Closed-form bounds for an acyclic C₁₄H₁₆ non-Kekulé diradical in the Hubbard model

The molecule is C₁₄H₁₆, with the SMILES [CH2]C(=C)C(=CC=C)C(=CC=C)C([CH2])=C. Its 14 carbons, numbered in that order, have one π orbital each, and the 13 bonds are 1–2–3, 4–5–6–7, 8–9–10–11, 12–13, 2–4, 4–8, 8–12 and 12–14. The Hamiltonian is H = −t Σ hᵢⱼ + U Σ nᵢ↑nᵢ↓, where hᵢⱼ = Σσ (c†ᵢσ cⱼσ + h.c.) hops along a bond. Here t = 1 and U = 2.4, so energies are in units of t.

We bracket E₀, the lowest energy of this finite lattice model with 14 π electrons, from the bond graph and its spectrum. Working figures are rounded, while bounds come from interval arithmetic.

Bounds are rounded outwards (lower ones down, upper ones up), and working figures to the nearest. Gaps and percentages come from the printed bounds, and a percentage after “at least” is rounded down.

The graph is bipartite, with the seven atoms 1, 3, 4, 6, 9, 11 and 12 on one sublattice and seven on the other, so by Lieb's theorem the ground state has spin 0. Its adjacency matrix A has two zero eigenvalues, and the others are ±x, where y = x² solves y⁶ − 13y⁵ + 62y⁴ − 136y³ + 137y² − 52y + 4 = 0. So x = 2.2840, 1.7508, 1.4142 (twice), 0.7853 and 0.3185. Dropping the repulsion gives E₀ ≥ −2Σx ≥ −15.934.

Langer and Mattis's bound splits H − 8.4 by spin, into two copies of Tσ + 0.6Σsᵢ(nᵢσ − ½), where Tσ is one spin's hopping and sᵢ = 2nᵢ,−σ − 1 = ±1 is conserved. With s the diagonal matrix of those signs, each is at least −½tr√(A² + 0.36 − 0.6(As + sA)). Changing sign on one sublattice reverses only the last term, so by concavity it can be dropped:
E₀ ≥ 8.4 − tr√(A² + 0.36) ≈ 8.4 − 2(2.3615 + 1.8508 + 2×1.5362 + 0.9883 + 0.6793) − 2×0.6 = −10.7046, and the certified bound is E₀ ≥ −10.705.

Counting closed walks avoids the eigenvalues. From tr A² = 26, Jensen's inequality gives E₀ ≥ 8.4 − 14√(13/7 + 0.36) ≥ −12.447. The graph has 13 bonds, 16 two-bond paths, 18 three-bond paths and four three-armed stars, so tr A⁴ = 2×13 + 4×16 = 90 and tr A⁶ = 2×13 + 12×16 + 6×18 + 12×4 = 374. The Gauss rule with these moments of y = x² has nodes at the roots of 73y² − 362y + 203, 0.6446 and 4.3144, with weights 9.3741 and 4.6259. It can only overestimate √(y + 0.36), whose fourth derivative is negative, so E₀ ≥ −10.997, which recovers 83% of the 1.742 that Jensen lost.

For upper bounds, let the two spins fill the negative levels of −A with opposite staggered potentials ±Δ. At Δ = 0.7, with ω = √(x² + Δ²), each eigenvalue ±x contributes −x²/ω to the hopping energy and Δ/ω to the total staggered moment.

x | eigenvalues | ω | x²/ω | Δ/ω
2.2840 | 2 | 2.3889 | 2.1837 | 0.2930
1.7508 | 2 | 1.8856 | 1.6256 | 0.3712
1.4142 | 4 | 1.5780 | 1.2674 | 0.4436
0.7853 | 2 | 1.0520 | 0.5862 | 0.6654
0.3185 | 2 | 0.7691 | 0.1319 | 0.9102
0.0000 | 2 | 0.7000 | 0.0000 | 1.0000

The hopping energy is −14.1244, and the moment per atom is m = 0.58957. Each atom's double occupancy is (1 − mᵢ²)/4, and uneven moments only lower the total, so this spin-density wave's repulsion is at most 8.4(1 − m²) ≈ 5.4802, and E₀ ≤ −8.644. A self-consistent unrestricted determinant reaches −8.806, with |n↑ − n↓| = 0.76 (1, 3, 13, 14), 0.67 (7, 11), 0.52 (5, 9), 0.45 (6, 10), 0.42 (4, 8) and 0.38 (2, 12) on the atoms in brackets.

A product of singlets puts the two-electron ground state on 2–3, 4–5, 6–7, 8–9, 10–11 and 12–14 (1.2 − √5.44 = −1.1324 each), and leaves one electron on each of atoms 1 and 13. The other seven bonds average to zero, so E₀ ≤ −6.794.

With the unrestricted determinant, −10.705 ≤ E₀ ≤ −8.806, a gap of 22% of that state's binding energy from separate atoms. A matrix-product state of bond dimension 200 reaches −9.776, so at least 51% of that gap is on the upper side. Redoing the closed-form constructions at other U gives:

U | E₀ ≥ | ≤ spin-density wave | ≤ product of singlets | gap to the best of these
0.5 | −14.539 | −14.231 | −10.593 | 2.2%
1 | −13.335 | −12.566 | −9.369 | 6.1%
2 | −11.366 | −9.615 | −7.416 | 18%
4 | −8.590 | −5.930 | −4.970 | 45%
8 | −5.534 | −3.171 | −2.832 | 75%
16 | −3.094 | −1.614 | −1.477 | 92%